The ground-state spin of Mn₄Cu₄ as a pair of butterflies linked at the bodies

Sites 1, 2, 5, 6 are Mn²⁺ (s = 5/2); sites 3, 4, 7, 8 are Cu²⁺ (s = 1/2). H = Σ J Sᵢ·Sⱼ over 12 bonds (model values, cm⁻¹):
J = 30 on 1–3, 1–4, 2–3, 2–4, 5–7, 5–8, 6–7, 6–8
J = 4 on 1–5, 2–6
J = 1 on 1–2, 5–6
Without diagonalizing, which total spin from 0 to 12 has the least energy E(S)? M is the total Sᶻ.

Bounds are rounded outwards (lower ones down, upper ones up). Differences and the percentage come from the printed bounds.

Lieb–Mattis fails on the loop 1–2–3–1, with its 3 antiferromagnetic bonds. A best collinear state turns 3, 4, 5, 6 down and frustrates 1–2, 5–6, for an energy −362.5 + 2×12.5 = −337.5 and |M| = 0.

S(A) sums the spins on the sites A, and a ⊗ b → c gives the sizes of two spins and of their sum. In a coupled state Sᵢ acts as gᵢS(A) (projection theorem), with g = 1 at first. Joining A to B adds the energy K times the product S(A)·S(B), where K = Σ J gᵢgⱼ over the bonds between them:
  Align S(1,2) to 5: g = 1/2, inner bonds 1×6.25 = 6.25.
  Align S(3,4) to 1: g = 1/2.
  Align S(5,6) to 5: g = 1/2, inner bonds 1×6.25 = 6.25.
  Align S(7,8) to 1: g = 1/2.
  S(1,2) with S(3,4), 5 ⊗ 1 → 4: product (20 − 30 − 2)/2 = −6, K = 4×30×(1/2)×(1/2) = 30, energy −180; g scales by (30 − 6)/20 = 6/5 and −1/5.
  S(1,2,3,4) with S(7,8), 4 ⊗ 1 → 5: product (30 − 20 − 2)/2 = 4, K = 0, energy 0; g scales by (20 + 4)/30 = 4/5 and 1/5.
  S(1,2,3,4,7,8) with S(5,6), 5 ⊗ 5 → 0: product (0 − 30 − 30)/2 = −30, K = 2×4×(12/25)×(1/2) + 4×30×(1/10)×(1/2) = 7.92, energy −237.6.
So min E ≤ 2×6.25 − 180 − 237.6 = −405.1, with S = 0. A matrix-product state certifies E(0) ≤ −406.8. Any sector with a lower bound above that is out.

Split H − 15.75M into solvable pieces, whose minima add up to a lower bound. M′ is a piece's own M:
  0.5 S₁·S(3,4) − 1.25M′ is least at 5/2 ⊗ 1 → 3/2: 0.5×(−3.5) − 1.25×(3/2) = −3.625; likewise S₂·S(3,4), S₅·S(7,8) and S₆·S(7,8)
  2 S₁·S(3,4,5) − 6M′ is least at 5/2 ⊗ 7/2 → 2: 2×(−9.25) − 6×2 = −30.5; likewise S₂·S(3,4,6), S₅·S(1,7,8) and S₆·S(2,7,8)
  0.25 S(1,2,3)² − 1.25M′ is least at spin 3/2: 0.25×3.75 − 1.25×(3/2) = −0.9375; likewise S(1,2,4)², S(5,6,7)² and S(5,6,8)²
  27 S(1,2)·S(3,4) is least at 5 ⊗ 1 → 4: 27×(−6) = −162; likewise S(5,6)·S(7,8)
Bonds in several pieces get their full J: 2×0.5 = 1 on 1–2; 27 + 2 + 2×0.5 = 30 on 1–3; 2×2 = 4 on 1–5 (and bonds equivalent by symmetry). The pieces' fields total 2×6 + 3×1.25 = 15.75 on every site. Subtract the squares' s(s+1) terms, 18.25. The sum is −4×3.625 − 4×30.5 − 4×0.9375 − 2×162 − 18.25 = −482.5, so at M = S, E(S) ≥ −482.5 + 15.75S. That reaches −406.8 at S ≈ 4.81, and excludes S ≥ 5.

A moment bound minimizes ⟨H⟩ requiring only ⟨O†O⟩ ≥ 0 for spin polynomials O of a given degree (at degree 3, scalars and vectors on connected sites), and that S² acts as S(S+1) in the moments used. Optimality adds two facts about a sector's lowest state: ⟨[H, Sᵢ·Sⱼ×Sₖ]⟩ = 0, and ⟨[O, [H, O]]⟩ ≥ 0 for O = Σ c Sᵢ·Sⱼ. Certified bounds on E(S) (costs are for S = 0), with a dash where one wasn't run:
S | multiplets | degree 1 (7 moments, <0.1 s) ≥ | degree 2 (53, <0.1 s) ≥ | + optimality (53, <0.1 s) ≥ | + degree 3 (185, 0.4 s) ≥ | trial ≤
0 | 78 | −667.32 | −407.12 | −406.93 | −406.81 | −406.80
1 | 216 | −663.61 | −404.27 | −404.10 | −403.90 | −403.88
2 | 312 | −656.14 | −398.52 | – | – | –
3 | 360 | −644.86 | −389.88 | – | – | –
4 | 360 | −629.64 | −378.33 | – | – | –
The spins not listed are already excluded.

Degree 1 removes none; degree 2 removes S = 1 to 4. E(0) is enclosed to 0.01 cm⁻¹ (0.0025% of 406.8). So the ground state has S = 0, as the collinear state suggests. The lowest level of another spin lies between −403.9 + 406.8 = 2.9 and −403.88 + 406.81 = 2.93 cm⁻¹ higher.

Uncertified, symmetrized ⟨Sᵢ·Sⱼ⟩ at S = 0 in the last relaxation (trial state in brackets), for one bond of each symmetry class: 6.13 (6.13) on 1–2, −1.49 (−1.49) on 1–3, −7.57 (−7.57) on 1–5.